Choosing moments to bound the energy of a 12-site piece of the triangular lattice in the Hubbard model

The sites, with one orbital each, lie on a triangular grid:

   1   2   3
 4       5   6
   7   8       9
    10      11  12

The 16 nearest-neighbour bonds are 1–2–3, 5–6, 7–8, 11–12, 1–4, 2–5, 3–5, 3–6, 4–7, 5–8, 6–9, 7–10, 8–10, 9–11 and 9–12. The Hamiltonian is H = −t Σ hᵢⱼ + U Σ nᵢ↑nᵢ↓, where hᵢⱼ = Σσ (c†ᵢσ cⱼσ + h.c.) hops along a bond. Here t = 1 and U = 2, so energies are in units of t.

E₀ is the lowest energy of this finite lattice model with 12 electrons. Which of 12 families of constraints raise a lower bound on it most?

Bounds are rounded outwards (lower ones down, upper ones up), and in the table of candidates, shares between 1.5% and 2% are rounded down. Unless stated otherwise, gaps and percentages come from the printed numbers.

The one-electron levels are −2.946, −2.214, −1.943, −1.277, −0.266, 0.513, 0.539, 1, 1.194, 1.529, 1.675 and 2.196, so 12 free electrons close a shell below a gap of 0.026, at a total of −16.27. With the interaction, the best determinant found, with Sᶻ = 1, gives E₀ ≤ −10.4506, and a Lanczos vector of spin 1 over 853,776 determinants gives E₀ ≤ −11.0844. Their difference, 0.6338, serves as the correlation energy.

A ground state makes the matrix ⟨A†B⟩ positive semidefinite for A, B in any list of operators, and has ⟨A†(Σnᵢ − 12)⟩ = 0, so the least ⟨H⟩ under these conditions is a lower bound. The first list has 1, cᵢσ, nᵢ, nᵢ↑nᵢ↓, cᵢ↑cᵢ↓, the spins Sᵢ and their adjoints. Averaging over spin rotations and the symmetry (11↔12) leaves 413 unknown moments, and the bound is −15.9475. No state has the optimal moments found. They make site 7 empty, single and double with probabilities p₀ = 0.000, p₁ = 1.000 and p₂ = 0.000, for which Cauchy–Schwarz limits √(⟨h₄₇⟩² + ⟨h₇₈⟩² + ⟨h₇,₁₀⟩²) to √(8p₁)(√p₀ + √p₂) = 0.00, yet they have √(1.194² + 0.729² + 1.147²) = 1.81.

At site 2 the equations of motion are
  [c₂↑, H] = −c₁↑ − c₃↑ − c₅↑ + 2n₂↓c₂↑,
  [n₂↓c₂↑, H] = 2n₂↓c₂↑ − (n₂↓c₁↑ − S⁻₂c₁↓ + c†₁↓c₂↑c₂↓) − (n₂↓c₃↑ − S⁻₂c₃↓ + c†₃↓c₂↑c₂↓) − (n₂↓c₅↑ − S⁻₂c₅↓ + c†₅↓c₂↑c₂↓).
They suggest some of these 12 candidates, each taken together with adjoints, spin-rotated images and i ↔ j:
- Hubbard operators: nᵢ↓cᵢ↑ on the 12 sites
- bond hops: c†ᵢσ cⱼσ′ on the 16 bonds
- bond pairs: cᵢσ cⱼσ′ on the 16 bonds
- spin-dressed electrons: Sᶻᵢcⱼ↑ + S⁻ᵢcⱼ↓ on the 16 bonds
- charge-dressed electrons: nᵢcⱼ↑ on the 16 bonds
- pair-dressed holes: c†ⱼ↓cᵢ↑cᵢ↓ on the 16 bonds
- electron triples: cᵢ↑cᵢ↓cⱼ↑ on the 16 bonds
- assisted hops: Σσ (nᵢ,−σ − ½)c†ᵢσ cⱼσ on the 16 bonds
- distant charge dressings: nᵢcₖ↑ on the 16 pairs i, k two bonds apart
- distant pair dressings: c†ₖ↓cᵢ↑cᵢ↓ on the 16 pairs i, k two bonds apart
- two-site density matrices: ρ ⪰ 0 on the 16 bonds
- three-site density matrices: ρ ⪰ 0 on the 21 connected triples

Each round tries every candidate left. The table gives the share of the remaining gap that it closes, and the best is kept. A row ends when its family is kept, and too large means over 3500 moments. Nothing tried in round 4 reaches 2%, so we stop there. Figures for sets whose bounds aren't printed use unrounded values.

candidate | round 1 | round 2 | round 3 | round 4
Hubbard operators | 78%
bond hops | 76% | 23% | 3% | 1%
bond pairs | 41% | 5% | 0% | 1.8%
spin-dressed electrons | 0% | 67%
charge-dressed electrons | 49% | 23% | 12% | too large
pair-dressed holes | 37% | 12% | 9% | too large
electron triples | 0% | 0% | 0.1% | 1%
assisted hops | 41% | 7% | 1% | 0.2%
distant charge dressings | 4% | 4% | 4% | too large
distant pair dressings | 2% | 3% | 5% | too large
two-site density matrices | 31% | 8% | 1% | 0%
three-site density matrices | 66% | 40% | 15%

round | added | moments | largest block | seconds for the kept set | E₀ ≥ | gap/correlation energy
1 | Hubbard operators | 580 | 22 | 0.2 | −12.1561 | 169%
2 | spin-dressed electrons | 1458 | 51 | 1.5 | −11.4432 | 57%
3 | three-site density matrices | 2562 | 51 | 8.5 | −11.3901 | 48%

The spin-dressed electrons work together with the Hubbard operators: they raise the bound by under 0.001 in round 1, but by 0.7129 in round 2. Once the Hubbard operators are in, the gain from bond hops falls from 3.688 to 0.251. Leaving one family out of the final set multiplies its gap by 2.7 (Hubbard operators), 2.1 (spin-dressed electrons) and 1.17 (three-site density matrices).

Here are some uncertified moments of the optima found, beside the symmetry-averaged trial state's. Spin correlations are left out where the energy needn't fix them yet.

moment | round 1 | round 2 | round 3 | trial state
⟨n₁⟩ | 1.036 | 1.066 | 1.069 | 1.076
⟨n₂⟩ | 1.017 | 1.029 | 1.028 | 1.018
⟨n₃⟩ | 0.955 | 0.992 | 0.986 | 0.992
⟨n₄⟩ | 1.071 | 1.092 | 1.097 | 1.112
⟨n₅⟩ | 0.953 | 0.994 | 0.987 | 0.967
⟨n₁↑n₁↓⟩ | 0.156 | 0.193 | 0.198 | 0.218
⟨n₂↑n₂↓⟩ | 0.154 | 0.184 | 0.185 | 0.201
⟨n₃↑n₃↓⟩ | 0.092 | 0.144 | 0.143 | 0.158
⟨n₄↑n₄↓⟩ | 0.180 | 0.211 | 0.217 | 0.245
⟨n₅↑n₅↓⟩ | 0.120 | 0.172 | 0.172 | 0.180
⟨h₁₂⟩ | 1.157 | 1.188 | 1.198 | 1.238
⟨h₁₄⟩ | 1.188 | 1.139 | 1.136 | 1.095
⟨h₂₃⟩ | 0.850 | 0.891 | 0.882 | 0.837
⟨h₂₅⟩ | 0.764 | 0.728 | 0.728 | 0.773
⟨h₃₅⟩ | 0.796 | 0.677 | 0.704 | 0.703
⟨S₁·S₂⟩ | – | −0.253 | −0.239 | −0.224
⟨S₁·S₄⟩ | – | −0.232 | −0.219 | −0.166
⟨S₂·S₃⟩ | – | −0.157 | −0.151 | −0.098
⟨S₂·S₅⟩ | – | −0.063 | −0.061 | −0.075

The mean occupations per one-electron orbital, each rounded on its own, are:

level | round 1 | round 2 | round 3 | trial state
−2.946 | 1.989 | 1.970 | 1.972 | 1.973
−2.214 | 1.983 | 1.956 | 1.958 | 1.959
−1.943 | 1.979 | 1.951 | 1.952 | 1.951
−1.277 | 1.951 | 1.948 | 1.952 | 1.950
−0.266 | 1.767 | 1.861 | 1.864 | 1.901
0.513 | 0.861 | 1.070 | 1.026 | 0.990
0.539 | 0.741 | 0.905 | 0.938 | 0.979
1.000 | 0.372 | 0.108 | 0.099 | 0.071
1.194 | 0.161 | 0.098 | 0.095 | 0.080
1.529 | 0.092 | 0.050 | 0.056 | 0.051
1.675 | 0.069 | 0.053 | 0.058 | 0.057
2.196 | 0.036 | 0.029 | 0.032 | 0.037

With the multipliers checked in interval arithmetic, the families kept give −11.3901 ≤ E₀ ≤ −11.0844. For other values of U, here is the bracket with the first list and Hubbard operators, and the share of it that one more family closes. Families that would need 1800 moments or more in the original model are left out.

U | −8 | −2 | 1 | 4 | 8 | 16
E₀ ≤ | −52.814 | −23.453 | −13.476 | −7.591 | −4.297 | −2.229
E₀ ≥ | −54.497 | −24.278 | −13.940 | −9.564 | −6.469 | −3.738
bond hops | 9% | 13% | 15% | 23% | 21% | 19%
bond pairs | 0% | 0% | 0% | 7% | 9% | 10%
spin-dressed electrons | 21% | 32% | 65% | 66% | 70% | 75%
charge-dressed electrons | 50% | 40% | 24% | 20% | 20% | 16%
pair-dressed holes | 28% | 21% | 10% | 12% | 10% | 6%
electron triples | 0% | 0% | 0% | 0% | 0% | 0%
distant charge dressings | 5% | 10% | 8% | 2% | 1% | 0.1%
distant pair dressings | 4% | 8% | 7% | 1% | 0.4% | 0.1%
two-site density matrices | 12% | 5% | 2% | 10% | 11% | 13%